Two bosons in a one-dimensional trap with a point barrier

Two identical bosons A of mass 1 move on a continuous line, each in a harmonic trap with ħ = ω = 1, at whose centre sits a fixed point barrier B. Pairs repel by gδ(x − x′), with g(AA) = 5 and g(AB) = 5. E is the second level of even parity.

Bounds are rounded outwards (lower ones down, upper ones up). Gaps come from the printed numbers.

In mass-scaled coordinates this is a plane oscillator, where a pair of reduced mass μ makes a δ line of strength γ = g√μ: 5√(1/2) = 3.5355 for AA and 5√1 = 5.0000 for AB. Each ordering fills a wedge of angle φ, with cos²φ = (1/2) × 1/1² = 1/2 (45.00°) for AAB and φ = 90° for ABA. Free levels are 1, 3, 3, 5, 5, 5, 7, 7, …, and hard cores on all three pairs give 1 + 180°/45.00° in AAB, so 3 ≤ E ≤ 5.

In the free states with (2, 0) and (0, 2) quanta along and across AA, √π V = 3.5355 × [[1, 0], [0, 1/2]] + 2 × 5.0000 × [[3/8, 3/8], [3/8, 3/8]] ≈ [[7.286, 3.750], [3.750, 5.518]], with eigenvalues 2.549 and 10.255, so first order estimates 3 + 2.549/√π = 4.438.

Weinstein weakens each line by letting it act on only n Hermite modes. With G their free resolvent, each negative eigenvalue of 1/γ + G(ε) is a level lifted above ε. Take ε = 3.15 and the mode exp(−x²/2), which leaves 2.65 for the motion across. On one line G = Γ(−1.075)/2Γ(−0.575) = −1.7944. Between lines √π G = Σⱼ C(2j, j) 4⁻ʲ cos²ʲφ/(2j + 1 − ε):
AA and AB: −1/2.15 − (1/4)/0.15 + (3/32)/1.85 + (5/128)/3.85 + (35/2048)/5.85 + …, so the whole series gives G = −1.1659
AB and the other AB: −1/2.15, so G = −0.2624.
On AA and the normalized sum of the AB modes (whose coupling to AA gains √2), 1/γ + G = [[0.2828 − 1.7944, −1.6488], [−1.6488, 0.2000 − 1.7944 − 0.2624]], with eigenvalues −3.34 and −0.026. Of three free levels under 3.15, one can stay, so E ≥ 3.15. At 3.2, [[−1.031, −1.307], [−1.307, −1.370]] lifts one of three, too few.

Rayleigh–Ritz with polynomials in each wedge's polar coordinates gives upper bounds. Gaps are relative to the shift from 3, about 1.12.
n | trial functions | lower | upper | gap | time
1 | hard cores | 3.15 | 5.00 | 165% | 40 ms
2 | 15 | 4.108 | 4.205 | 8.7% | 50 ms
4 | 45 | 4.11552 | 4.11602 | 0.045% | 50 ms
8 | 91 | 4.11584 | 4.11601 | 0.015% | 80 ms
16 | 191 | 4.115949 | 4.116000 | 0.0046% | 0.16 s
32 | 305 | 4.115983 | 4.116000 | 0.0015% | 0.41 s
So 4.115983 ≤ E ≤ 4.116000. Eight modes give 3.000 without AA (whose trial ⟨V⟩ is 0.470) and 3.607 without AB (whose trial ⟨V⟩ is 0.174).

The same methods enclose the other low levels of this symmetry.
level | free | bounds (lower at n = 8) | all cores hard
lowest | 1 | [2.7750, 2.7761] | 1 + 180°/90.00° ≈ 3.000 in ABA
third | 3 | [4.7209, 4.7245] | 3 + 180°/90.00° ≈ 5.000 in ABA
fourth | 5 | [6.01457, 6.01512] | 3 + 180°/45.00° ≈ 7.000 in AAB
fifth | 5 | [6.6479, 6.6491] | 5 + 180°/90.00° ≈ 7.000 in ABA
sixth | 5 | [6.6763, 6.6834] | 1 + 540°/90.00° ≈ 7.000 in ABA

Scaling all couplings:
g(AA), g(AB) | lower at n = 16 | upper
0.5, 0.5 | 3.1369617 | 3.1369643
2.5, 2.5 | 3.664442 | 3.664514
10, 10 | 4.499414 | 4.499430
50, 50 | 4.8927333 | 4.8927353